The second [3,1]P° level of four electrons on a many-valley donor of charge 5, from its neighbours in Z

In an isotropic effective-mass model, four electrons with spin and valley labels are bound to a fixed charge Z = 5. In the continuum and in effective hartree, H = Σᵢ(pᵢ²/2 − 5/rᵢ) + Σᵢ<ⱼ 1/rᵢⱼ. The sector [3,1]P° has an orbital function of Young symmetry [3,1] (three electrons can share an orbital, but not four), L = 1 and odd parity, with multiplets at E₁ ≤ E₂ ≤ …. Separate calculations give lower bounds on Y = E₁ + E₂ for two other values of the attracting charge Z, and for each two orthonormal trial states whose sums have kinetic energy at most T, ⟨Σ1/rᵢ⟩ at least A and repulsion at most B:
Z | Y ≥ | T | A | B
4 | −35.0286 | 34.7851 | 20.6261 | 12.9344
6 | −88.8015 | 88.7866 | 33.3707 | 22.6515
For Z = 5 it's also known that −29.5558 ≤ E₁ ≤ −29.4147.
What do these prove about E₂ at Z = 5, with no new integrals?

Bounds are rounded outwards (lower ones down, upper ones up), with square roots rounded up and Y/Z² down. Gaps come from the printed bounds.

E₂ isn't a minimum over states, but by Ky Fan's principle Y is a minimum over orthonormal pairs (in one component of each multiplet), so each row gives an upper bound T − 5A + B. Shrinking all lengths by s makes that s²T − s(5A − B), whose least value is −(5A − B)²/(4T).
From Z = 4: 5A − B = 90.1961, so Y ≤ −55.4110 as it stands, and Y ≤ −58.4685 at s ≈ 1.2965.
From Z = 6: 5A − B = 144.2020, so Y ≤ −55.4154 as it stands, and Y ≤ −58.5511 at s ≈ 0.8121.

Without repulsion the sector begins with 1s³2p at −40.625; 1s³3p at −38.8889, so Y ≥ −(229/72)Z² ≥ −79.5139. Gaps below are measured from −58.5511, relative to the 20.9628 between these two.

1. In lengths 1/Z, H/Z² has a unit attracting charge and a positive repulsion of strength 1/Z. So Y/Z² can only rise as Z falls, and Y ≥ (5/6)² × (−88.8015) ≥ −61.6678, a gap of 15%.
2. A minimum of linear functions of Z is concave, and lies above its chords. As 5 = (1/2)·4 + (1/2)·6, Y ≥ (1/2)(−35.0286) + (1/2)(−88.8015) ≥ −61.9151, a gap of 16%. Even −(229/72)Z² alone would lose (229/72) × 1 × 1 = 3.18 to this chord, against the 3.36 lost here.
3. Likewise Y/Z² is concave in 1/Z. As 1/5 = (2/5)/4 + (3/5)/6, Y ≥ 25[(2/5)(−2.1892875) + (3/5)(−2.4667084)] ≥ −58.8936, a gap of 1.6%.
4. By the dilation above, √(−Y) is a maximum of the linear functions (ZA − B)/(2√T), so it's convex in Z. Then √(−Y) ≤ (1/2) × 5.918497 + (1/2) × 9.423455, and Y ≥ −58.8439, a gap of 1.4%.
5. Its slope never exceeds the limit √(229/72), so Z = 4 alone gives √(−Y) ≤ 5.918497 + 1 × 1.783412, and Y ≥ −59.3195, a gap of 3.7%.

Thus −58.8439 ≤ Y ≤ −58.5511, by step 4. Subtracting the opposite bounds on E₁ gives −29.4292 ≤ E₂ ≤ −28.9953. That doesn't separate E₂ from E₁, and it's better to use E₂ ≥ max(Y/2, E₁) ≥ −29.4220. Uncertified, an interpolation of separate variational energies at Z = 4, 6, 10 and 18 gives Y ≈ −58.5996, and step 4 with those energies as inputs gives −58.6798. So of the gap of 0.2928, about 0.0485 is in the borrowed trial states, 0.0802 in the chord and 0.1641 in the given lower bounds.